An electron in a disc with a magnetic field, a flux line and a Robin wall: Temple and Lehmann bounds

In effective atomic units, H = ½(−i∇ + A)² acts in the 2D continuum region r < 1.5, with ∂ψ/∂r = −2ψ at r = 1.5. The vector potential A_φ = 2r + 0.25/r describes a uniform field B = 4 and a line of 0.25 flux quanta at the centre. States go as e^(imφ). The wave function is regular at r = 0. Enclose E, the lowest level with m = 1. Levels are counted within that sector.

Bounds, including intermediate ones, are rounded outwards (lower ones down, upper ones up). Gaps and percentages come from the printed numbers.

If E < ρ ≤ E₂, the second level, then (H − E)(H − ρ) ≥ 0. That gives Temple's E ≥ ⟨H⟩ − variance/(ρ − ⟨H⟩) whenever ⟨H⟩ < ρ. Here ½(m/r + A_φ)² = 0.78125/r² + 2.5 + 2r², so the kinetic energy has angular momentum 5/4. Since 2.5 + 2r² ≥ 2.5, and the second level without it is at least 8.469, E₂ ≥ 10.96. Rounding down, take ρ = 10.9.

Put r = 1.5x and write the radial function as r^(5/4) f(x). On 0 < x < 1,
  Hf = [−4x f″ − 14f′ + (45x + 81x³)f]/(18x).
The measure is x^(7/2) dx, and f needs f′(1) = −(17/4)f(1). The first three basis functions are
  f₁ = 25 − 17x²,  Hf₁ = 193/2 + 70x² − (153/2)x⁴
  f₂ = 33x² − 25x⁴,  Hf₂ = −66 + (4085/18)x² + 86x⁴ − (225/2)x⁶
  f₃ = 41x⁴ − 33x⁶,  Hf₃ = −(2132/9)x² + (953/2)x⁴ + 102x⁶ − (297/2)x⁸
i, j | ⟨fᵢ, fⱼ⟩ | ⟨fᵢ, Hfⱼ⟩ | ⟨Hfᵢ, Hfⱼ⟩
1, 1 | 4928/117 | 255376/819 | 121105288/49725
1, 2 | 129344/4641 | 1038512/4641 | ≈2005.62363
2, 2 | 2496/119 | 236235760/1211301 | ≈2154.11552
1, 3 | 183104/8925 | 45010096/258825 | 38247016/22185
2, 3 | 84416/5075 | 56358352/332775 | ≈2161.86312
3, 3 | 10048/725 | 806976752/5069925 | ≈2447.34104

Alone, f₁ has ⟨H⟩ = 1451/196 ≈ 7.403 and variance 3.018. Subtracting 3.018/3.497 ≈ 0.863 gives E ≥ 6.540.
The 2×2 secular equation ε² − 21.3814ε + 100.630 ≈ 0 has roots 6.9947 and 14.387 (rounded up), so E ≤ 6.9947. Lehmann's vector, which maximizes the Temple bound, is near
  f = 2f₁ − f₂ = 50 − 67x² + 25x⁴,
  Hf = 259 − (1565/18)x² − 239x⁴ + (225/2)x⁶,
with ⟨H⟩ ≈ 7.0178 and variance 0.4285. Subtracting 0.4285/3.882 ≈ 0.1104 gives E ≥ 6.907.
The 3×3 secular equation ε³ − 48.9252ε² + 668.502ε − 2620.54 ≈ 0 has roots 6.9648, 12.986 and 28.975 (rounded up), so E ≤ 6.9648. Lehmann's vector is near
  f = 15f₁ − 13f₂ + 4f₃ = 375 − 684x² + 489x⁴ − 132x⁶,
  Hf = 4611/2 − (17087/6)x² − (719/2)x⁴ + (3741/2)x⁶ − 594x⁸,
with ⟨H⟩ ≈ 6.96981 and variance 0.04889. Subtracting 0.04889/3.930 ≈ 0.01244 gives E ≥ 6.9573.

More polynomials close the gap, which is given relative to Δ = E₂ − E ≈ 5.90:
functions | Ritz upper | Temple with Ritz's vector | Lehmann lower | gap/Δ | seconds
1 | 7.41 | 6.54 | 6.54 | 0.15 | 0.001
2 | 6.995 | 6.835 | 6.913 | 0.014 | 0.002
3 | 6.9648 | 6.9520 | 6.9578 | 0.0012 | 0.003
4 | 6.96365 | 6.96318 | 6.96336 | 4.9e-5 | 0.005
6 | 6.963621457 | 6.963621329 | 6.963621388 | 1.2e-8 | 0.009

The lower bound that each floor gives, with three functions (the last is min Hψ/ψ for a polynomial with one node):
floor | ρ | Lehmann
potential's minimum | 10.96 | 6.95798
local energy | 12.86 | 6.96357
At ρ = 10.9, raising the lower bound from 6.9578 to 6.963621388 closes 83% of the 3-function gap.

The sector's lowest level of H + gr² is concave in g, with slope ⟨r²⟩. Local-energy bounds put it above 7.06100 at g = 0.1, above 6.86529 at g = −0.1 and below 6.96363 at g = 0. The two chords give 0.9737 ≤ ⟨r²⟩ ≤ 0.9834.